The Hartree–Fock weight in ScCl, from energy moments

ScCl has a bond of 2.23 Å, with z pointing from Sc to Cl. Ĥ is the Coulomb Hamiltonian of 8 electrons (30 more are frozen) in 9 orbitals: 10σ² 4π⁴ 11σ² of Hartree–Fock (RHF) in def2-TZVP, and the 5 virtual combinations closest to the MINAO space. Its rounded integrals define a finite-basis problem, not the continuum one. Energies are in mEh, with totals counted from E(RHF) = −1219.306 Eh. The Fock levels are 10σ −493 (91% on Cl), 4π −457 (95% on Cl), 11σ −245 (99% on Sc), 1δ 84 (100% on Sc), 5π 109 (95% on Sc) and 12σ 121 (86% on Sc). Percentages are uncertified weights of orbitals on atoms and, below, of vectors in excitations i → a of the RHF determinant (only the largest are listed).

ψ is the lowest of 1380 ¹A₁ states (in C₂v), with energy E₀. Bound w = |⟨Φ|ψ⟩|², for the RHF determinant Φ, from its Lanczos coefficients a_k (diagonal) and b_k, which encode its energy moments, and a sharp floor under the second level. Bounds are rounded outwards. Widths are taken from the printed bounds; other table entries, intermediate steps and diagnostics use unrounded values.

As exceptions, (V/D)², the share of the variance and the share of the slack come from the printed numbers.

The second ¹A₁ level (90% 11σ → 1δ), rounded down, is β = 10. A verified Cholesky factorization of Ĥ − β plus a rank-one term proves that only ψ lies below it (this step needs the whole matrix, and is not timed below). So w is Φ's whole weight below 10. These are the heaviest excitations in ψ, each with the norm V and mean energy D of its part of ĤΦ, and the first-order weight (V/D)² (all uncertified):
excitation | coupling V | energy D | (V/D)² | weight in ψ
11σ² → 1δ² | 27 | 178 | 0.023 | 0.018
11σ² → 12σ² | 34 | 294 | 0.013 | 0.010
10σ 4π → 5π 12σ | 60 | 1144 | 0.0028 | 0.0036
4π 11σ → 5π 12σ | 28 | 577 | 0.0024 | 0.0025
4π² → 5π² | 43 | 1197 | 0.0013 | 0.0019

Their V² make up 79% of the variance, b₁² = 101.50². With a₁ = 0, Cantelli's inequality gives w ≥ 10²/(10² + 101.50²) ≈ 0.0096. Next, a₂ = 984.33, so the Ritz values are 492.165 ∓ √(492.165² + 101.50²) = −10.36 and 994.69. As E₀ is below the first, averaging (Ĥ − 994.69)² in Φ gives w ≤ (101.50² + 994.69²)/1005.05² ≈ 0.990 (Gauss). For the other side, the pivots of the Lanczos matrix minus β start from d₁ = −10, with d₂ = 984.33 − 10 + 101.50²/10 = 2004.6. Closing the chain with a* = β + b₂²/d₂ = 10 + 695.39²/2004.6 = 251.2 makes β an eigenvalue, with the levels −183.7, 10 and 1409.2 (Gauss–Radau) and the lowest eigenvector (1, −1.8095, 2.8934). No spectrum with these moments has less weight below β (Chebyshev–Markov–Stieltjes), so w ≥ 1/(1 + 1.8095² + 2.8934²) ≈ 0.079.

Repeating this for 10 steps (8 ms to find a_k and b_k), the lowest levels also enclose E₀ (Lehmann, Ritz). The last column uses the uncertified w = 0.95516:
k | a_k | b_k | d_k | a* | E₀ ≥ | E₀ ≤ | w ≥ | w ≤ | width/(1 − w)
1 | 0 | 102 | −10 | −1020 | −1030.3 | 0 | 0.009 | 1 | 22
2 | 984 | 695 | 2005 | 251 | −183.7 | −10.3 | 0.079 | 0.990 | 20
3 | 2075 | 1326 | 1824 | 974 | −87.7 | −13.4 | 0.187 | 0.981 | 18
4 | 3197 | 1827 | 2222 | 1512 | −55.9 | −15.0 | 0.306 | 0.974 | 15
5 | 4289 | 2208 | 2776 | 1765 | −39.8 | −15.9 | 0.435 | 0.968 | 12
6 | 5035 | 2293 | 3269 | 1618 | −29.4 | −16.4 | 0.585 | 0.965 | 8.5
7 | 5279 | 1721 | 3661 | 819 | −20.9 | −16.6 | 0.797 | 0.963 | 3.7
8 | 2300 | 1930 | 1482 | 2525 | −19.7 | −16.7 | 0.838 | 0.961 | 2.7
9 | 5685 | 3024 | 3160 | 2904 | −19.0 | −16.8 | 0.864 | 0.960 | 2.1
10 | 6074 | 2818 | 3170 | 2515 | −18.5 | −16.8 | 0.884 | 0.959 | 1.7

At k = 3, 97% of the slack is in the lower bound, whose spectrum puts 0.80 at 10. The true second level has no weight, and the heaviest excited levels have 0.0064 at 100 (83% 11σ → 12σ), 0.0066 at 144 (72% 11σ² → 1δ²) and 0.012 at 318 (74% 11σ² → 12σ²), uncertified. Lowering β to −4 or −12 would leave w ≥ 0.025 or 0. Knowing E₀ = −17.06 would give Eckart's w ≥ 10/27.06 ≈ 0.369, and Gordon's w ≤ 1/(1 + (17.06/101.50)²) ≈ 0.973, and then [0.734, 0.964] at k = 2, [0.838, 0.961] at k = 3 and [0.890, 0.959] at k = 4.

Varying Sc–Cl, with new orbitals each time:
Sc–Cl | b₁ | a₂ | b₂ | β | w ≥ (Cantelli) | w at k = 2 | w later | heaviest excitation
2.00 Å | 123 | 1147 | 738 | 24 | 0.036 | [0.197, 0.989] | [0.9588, 0.9631] at k = 14 | 1.3% 11σ² → 1δ²
2.23 Å | 102 | 984 | 695 | 10 | 0.009 | [0.079, 0.990] | [0.938, 0.956] at k = 14 | 1.8% 11σ² → 1δ²
2.50 Å | 86 | 794 | 627 | −1 | none | [0.010, 0.989] | [0.9310, 0.9388] at k = 20 | 2.7% 11σ² → 1δ²
2.70 Å | 78 | 666 | 570 | −7 | none | [0, 0.987] | [0.898, 0.921] at k = 20 | 3.4% 11σ² → 1δ²